Casimir bounds for V₁₃ as a 13-site fragment of the square lattice

All 13 sites are V⁴⁺ (s = 1/2). H = Σ J Sᵢ·Sⱼ over 18 bonds (model values, cm⁻¹):
J = 120 on the path 5–6–…–9, 1–2, 1–5, 2–3, 2–6, 3–4, 3–7, 4–8, 6–10, 7–11, 8–12, 9–13, 10–11, 11–12, 12–13
Bound E₀, the lowest of its 8192 energies, by splitting H into solvable pieces.

Bounds are rounded outwards (lower ones down, upper ones up). Gaps, the slack and its shares come from the printed numbers.

If H is a sum of pieces, E₀ is at least the sum of their lowest eigenvalues. S(A) sums the spins on the sites A, so S(A)² = Σ s(s+1) + 2Σ Sᵢ·Sⱼ. Two such spins of sizes a and b, coupled to c (written a ⊗ b → c), have S(A)·S(B) = [c(c+1) − a(a+1) − b(b+1)]/2. Images are under (1 13)(2 12)(3 11)(4 10)(5 9)(6 8).

Minimizing each bond, E₀ ≥ −18×120×(1/2)×(1/2 + 1) = −1620. That would need S₆·S(2,5,7,10) = −4×0.75 = −3, below its minimum −1.5.

A star is a site with some of its neighbours. A linear program shares the couplings among stars:
  120 S₆·S(2,5,7,10) ≥ −120×(1/2)×(2 + 1) = −180; likewise S₈·S(4,7,9,12)
  120 S₃·S(2,4,7) ≥ −120×(1/2)×(3/2 + 1) = −150; likewise S₁₁·S(7,10,12)
  120 S₁·S(2,5) ≥ −120×(1/2)×(1 + 1) = −120; likewise S₁₃·S(9,12)
So E₀ ≥ −2×180 − 2×150 − 2×120 = −900. Bicliques such as S(1,6)·S(2,5) gain nothing.

Any state's mean energy bounds E₀ from above. A collinear state with 2, 4, 5, 7, 9, 10, 12 down satisfies every bond and gives −18×30 = −540. In a coupled state Sᵢ acts as gᵢS(A) (projection theorem), with g = 1 at first. Joining A to B adds the energy K times the product S(A)·S(B), where K = Σ J gᵢgⱼ over the bonds between them:
  Align S(2,5) to 1: g = 1/2.
  Align S(4,7) to 1: g = 1/2.
  Align S(9,12) to 1: g = 1/2.
  S₃ with S(4,7), 1/2 ⊗ 1 → 1/2: product (0.75 − 0.75 − 2)/2 = −1, K = 2×120×(1/2) = 120, energy −120; g scales by (0.75 − 1)/0.75 = −1/3 and 4/3.
  S(9,12) with S₁₃, 1 ⊗ 1/2 → 1/2: product (0.75 − 2 − 0.75)/2 = −1, K = 2×120×(1/2) = 120, energy −120; g scales by (2 − 1)/0.75 = 4/3 and −1/3.
  S(3,4,7) with S(9,12,13), 1/2 ⊗ 1/2 → 1: product (2 − 0.75 − 0.75)/2 = 0.25, K = 0, energy 0; g scales by 1/2 and 1/2.
  S₁ with S(2,5), 1/2 ⊗ 1 → 1/2: product (0.75 − 0.75 − 2)/2 = −1, K = 2×120×(1/2) = 120, energy −120; g scales by (0.75 − 1)/0.75 = −1/3 and 4/3.
  S(3,4,7,9,12,13) with S₈, 1 ⊗ 1/2 → 1/2: product (0.75 − 2 − 0.75)/2 = −1, K = 4×120×(1/3) = 160, energy −160; g scales by (2 − 1)/0.75 = 4/3 and −1/3.
  S(3,4,7,8,9,12,13) with S₁₀, 1/2 ⊗ 1/2 → 1: product (2 − 0.75 − 0.75)/2 = 0.25, K = 0, energy 0; g scales by 1/2 and 1/2.
  S(3,4,7,8,9,10,12,13) with S₁₁, 1 ⊗ 1/2 → 1/2: product (0.75 − 2 − 0.75)/2 = −1, K = 2×120×(2/9) + 120×(1/2) = 340/3, energy −340/3; g scales by (2 − 1)/0.75 = 4/3 and −1/3.
  S(1,2,5) with S(3,4,7…13), 1/2 ⊗ 1/2 → 1: product (2 − 0.75 − 0.75)/2 = 0.25, K = 120×(−4/27)×(2/3) = −320/27, energy −80/27; g scales by 1/2 and 1/2.
  S(1…5,7…13) with S₆, 1 ⊗ 1/2 → 1/2: product (0.75 − 2 − 0.75)/2 = −1, K = 3×120×(1/3) + 120×(4/27) = 1240/9, energy −1240/9.
So E₀ ≤ −3×120 − 160 − 340/3 − 80/27 − 1240/9 = −20900/27, with S = 1/2.

method | certified E₀ | relative gap to −840.71
18 bonds | ≥ −1620.00 | 93%
+ 55 stars | ≥ −900.00 | 7.1%
+ 6 bicliques | ≥ −900.00 | 7.1%
+ mixtures of S(A)², S(B)², S(A)·S(B) on pairs, ≤ 6 connected sites, stars or bicliques (0.6 s) | ≥ −900.00 | 7.1%
SDP, ⟨O†O⟩ ≥ 0 for O linear in the spins (42 moments, <0.1 s) | ≥ −1620.01 | 93%
SDP, O quadratic (1137 moments, 1 s) | ≥ −848.44 | 0.92%
collinear | ≤ −540.00 | 36%
coupled | ≤ −774.07 | 7.9%
diagonalization (blocks ≤ 572, 0.1 s) | −840.72 to −840.71 | 0

Uncertified ⟨Sᵢ·Sⱼ⟩, averaged over images, in the ground state (coupled state in brackets): −0.412 (−0.500) on 1–2, −0.542 (−0.500) on 1–5, −0.337 (−0.123) on 2–3, −0.365 (−0.333) on 2–6, −0.461 (−0.500) on 3–4, −0.356 (−0.361) on 3–7, −0.362 (−0.333) on 4–8, −0.356 (−0.333) on 5–6, −0.312 (−0.241) on 6–7. The last split's slack, −840.71 + 900 = 59.29, divides among its pieces by how far their means in that state (from unrounded correlations) exceed their minima:
piece | mean | minimum | share with images
120 S₆·S(2,5,7,10) | −167.4 | −180 | 43%
120 S₃·S(2,4,7) | −138.5 | −150 | 39%
120 S₁·S(2,5) | −114.5 | −120 | 19%
Rounding makes the shares total 101%.

Diagonalization finds S = 1/2 for the ground state. It puts other total spins, led by 3/2, above −744.50, so at least 96.21 cm⁻¹ higher.